Pairing of 6 active spin-½ atoms in shells of an isotropic three-dimensional trap: quasi-spin bounds

Above three frozen levels, the model keeps three levels at ε = 0, 1, 2 (in model units), with room for Ω = 10, 15, 21 time-reversed pairs. All 6 spin-½ atoms are paired (seniority 0). With p_j pairs in level j, and S₊ = Σ S_j₊ creating a pair in any state,
H = 2 p₂ + 4 p₃ − G S₊S₋, G = 0.08.
Bound the lowest energy E in this sector.

Bounds are rounded outwards (lower ones down, upper ones up), and the terms that go into them to the safe side. Gaps come from the printed numbers, unless stated otherwise.

The levels are quasi-spins 5, 15/2, 21/2, with S_j₊S_j₋ = p_j(Ω_j − p_j + 1). The Fermi sea p = (3, 0, 0) gives E ≤ 0 − 0.08·(3·8) = −1.92. The total quasi-spin is ≤ 23, so its Casimir gives S₊S₋ ≤ 3·44 = 132 and E ≥ 0 − 0.08·132 = −10.56. The state φ that attains 132 fills each level to 3/46, and has energy (3/46)·114 − 10.56 ≤ −3.12.

Schur complement. The state φ draws 3 of 46 places without replacement, so its energy variance is (3·43/45)·[396/46 − (114/46)²] ≤ 7.072. Orthogonal to φ the quasi-spin is ≤ 22, so S₊S₋ ≤ 2·43 and H ≥ 0 − 0.08·86 = −6.88. With φ's energy rounded down, the lower root of (−3.126 − E)(−6.88 − E) = 7.072 gives E ≥ −8.26.

Cooper pairs as bosons. Since p_j ≥ S_j₊S_j₋/Ω_j, Cauchy–Schwarz shows that each pair has at least the energy z, for any z < 0 with G Σ Ω_j/(2ε_j − z) ≤ 1. At z = −1.94 that sum is 0.08·(10/1.94 + 15/3.94 + 21/5.94) < 1, so E ≥ 3·(−1.94) ≥ −5.82.

Cauchy–Schwarz. With weights w = 0.38, 0.325, 0.295 of sum 1, S₊S₋ ≤ Σ S_j₊S_j₋/w_j, so H ≥ Σ f_j(p_j) with convex f_j:
f₁ = −(0.08/0.38) p(11 − p), increments −2.11, −1.68, −1.26, −0.84, …, 1.68
f₂ = 2 p − (0.08/0.325) p(16 − p), increments −1.69, −1.20, −0.71, −0.22, …, 5.20
f₃ = 4 p − (0.08/0.295) p(22 − p), increments −1.69, −1.15, −0.61, −0.07, …, 9.15
The 3 smallest increments end at −1.69 (next: −1.68) and give p = (1, 1, 1), so E ≥ −2.106 − 1.693 − 1.695 ≥ −5.494.

Barta. No off-diagonal element of H is positive, so E is at least the least local energy Hψ/ψ of any ψ > 0. With the amplitude Π x_j^p_j on each placement of the 3 pairs, Hψ/ψ = Σ 2ε_j p_j − G[3 + (Σ p_j/x_j)(Σ (Ω_j − p_j) x_j)]. For x = 1, 0.492, 0.327, the five lowest of the 10 fillings p and the highest are
(0, 3, 0): 6 − 0.08·(3 + 6.0976·22.771) ≥ −5.348
(3, 0, 0): 0 − 0.08·(3 + 3·21.247) ≥ −5.340
(0, 0, 3): 12 − 0.08·(3 + 9.17432·23.266) ≥ −5.316
(0, 2, 1): 8 − 0.08·(3 + 7.1232·22.936) ≥ −5.311
(0, 1, 2): 10 − 0.08·(3 + 8.1488·23.101) ≥ −5.300
(1, 0, 2): 8 − 0.08·(3 + 7.1163·22.593) ≥ −5.103
So E ≥ −5.348.

The projected BCS state (S₁₊ + 0.49 S₂₊ + 0.32 S₃₊)³|0⟩/3! has a squared norm of about 568, the t³ coefficient of (1 + t)¹⁰ (1 + 0.2401 t)¹⁵ (1 + 0.1024 t)²¹. It has ⟨p⟩ ≈ 1.83, 0.729, 0.443 and, from unrounded values, Σ 2ε_j⟨p_j⟩ ≤ 3.2291 and ⟨S₊S₋⟩ ≥ 105.7911, so E ≤ 3.2291 − 0.08·105.7911 ≤ −5.2341. Barta's least and greatest local energies Hψ/ψ for a converged ψ > 0 (10 components, 10 ms) give −5.2348 ≤ E ≤ −5.2347, with ⟨p⟩ ≈ 1.83, 0.729, 0.442. That upper bound is a gain of 3.3147 on the sea, of which this projected state misses 0.018%.

The column G = 0.08 gives the gap from each lower bound above to −5.2347, as a share of that gain. The other two use their own gains, and retuned, unrounded bounds.
method | G = 0.02 | G = 0.08 | G = 0.32 | time
Casimir | 1329% | 161% | 25% | <1 ms
Schur | 1347% | 91% | 1.3% | <1 ms
bosons | 99% | 18% | 7.0% | 40 ms
Cauchy–Schwarz | 0.29% | 7.8% | 6.8% | 30 ms
Barta | 19% | 3.4% | 0.092% | 10 ms